Two equal rooms joined by one door

The hard box 0 < x < 26, 0 < y < 10 has a thin hard wall at x = 13, open for 1 < y < 7. Bound the lowest levels of the continuum −∇².

Bounds, including those on the lowest level's shift, are rounded outwards (lower ones down, upper ones up). Gaps and the shift come from the printed numbers.

Without the wall, the first levels are 97π²/8450 = 0.1133 and 269π²/16900 = 0.157096. With the door shut, the first is 269π²/16900 = 0.157096. At energy E, the mode sin qy with q = mπ/10 has κ = √(q² − E), and with unit value at the wall and zero at both ends, its slope drops there by D = 2κ coth 13κ.

Weinstein's method lowers the levels by relaxing ψ = 0 on the wall to the single condition ∫gψ dy = 0. Take g = 1 on (0, 0.75), 7 on (0.75, 1), 12 on (7, 7.25) and 2 on (7.25, 10), so that G = ∫g sin qy dy = [1 + 6 cos(3q/4) − 7 cos(q) + 12 cos(7q) − 10 cos(29q/4) − 2 cos(10q)]/q. At E = 0.131:

m | κ | D | G | G²/D ≤
1 | 0.179733i | −0.34560 | 5.14988 | −76.73
2 | 0.5136 | 1.0272 | −5.5083 | 29.54
3 | 0.8702 | 1.740 | 6.7208 | 25.96
4 | 1.2034 | 2.407 | 0.132 | 0.01
5 | 1.5285 | 3.057 | 0.935 | 0.29
6 | 1.850 | 3.700 | 3.857 | 4.03
7 | 2.169 | 4.338 | 2.253 | 1.18
8 | 2.487 | 4.974 | −0.626 | 0.08
9 | 2.804 | 5.608 | 5.079 | 4.60
10 | 3.1207 | 6.241 | −1.010 | 0.17

The later terms add at most 8.71, for a total of at most −2.16. A negative total means that the constraint removes the one level below E, so λ₁ ≥ 0.131. From above, let ψ solve −∇²ψ = Eψ in each room. Across the door it is piecewise linear, with 0 at the ends and 2 at 1.5, 6 at 4 and 3 at 6.5. Its transform is F = [−4 sin(q) + 12/5 sin(3q/2) + 14/5 sin(4q) + 24/5 sin(13q/2) − 6 sin(7q)]/q². At E = 0.134:

m | κ | D | F | F²D ≤
1 | 0.1878935i | −0.44708 | 19.6482 | −172.5
2 | 0.5107 | 1.021 | 7.749 | 61.4
3 | 0.8685 | 1.737 | −5.760 | 57.7
4 | 1.202 | 2.404 | −1.992 | 9.6
5 | 1.5275 | 3.055 | 0.123 | 0.1
6 | 1.849 | 3.698 | −1.523 | 8.6
7 | 2.1684 | 4.337 | 0.190 | 0.2
8 | 2.4865 | 4.973 | −0.399 | 0.8
9 | 2.8036 | 5.607 | −1.635 | 15.0
10 | 3.120 | 6.240 | 0.243 | 0.4

The later terms add at most 15.6, for a total of at most −3.1. This has the sign of ∫|∇ψ|² − Eψ², so λ₁ ≤ 0.134. With several functions of each kind the sums become matrices, whose negative eigenvalues count the levels. The first row below starts afresh, with a constant g on each piece of wall and a single hat function in each door, and later rows subdivide these, most finely near the wall's tips. Levels that the first row already fixes to within 0.05% are left out.

functions g, ψ | λ₁ | λ₃ | λ₅ | λ₁'s gap/shift | time
2, 1 | 0.127 to 0.139 | 0.246 to 0.265 | 0.435 to 0.447 | 49% | 90 ms
7, 5 | 0.1319 to 0.1334 | 0.2527 to 0.2555 | 0.4377 to 0.4402 | 6.1% | 0.1 s
14, 11 | 0.13225 to 0.13254 | 0.2533 to 0.2539 | 0.4380 to 0.4385 | 1.2% | 0.2 s
29, 23 | 0.132347 to 0.132377 | 0.2535 to 0.2536 | 0.4381 to 0.4382 | 0.12% | 0.3 s

The shift of λ₁ from the shut room is 0.02471 to 0.02475, and the table divides by the first. This shift is also the splitting from the lowest odd state, since that ignores the door.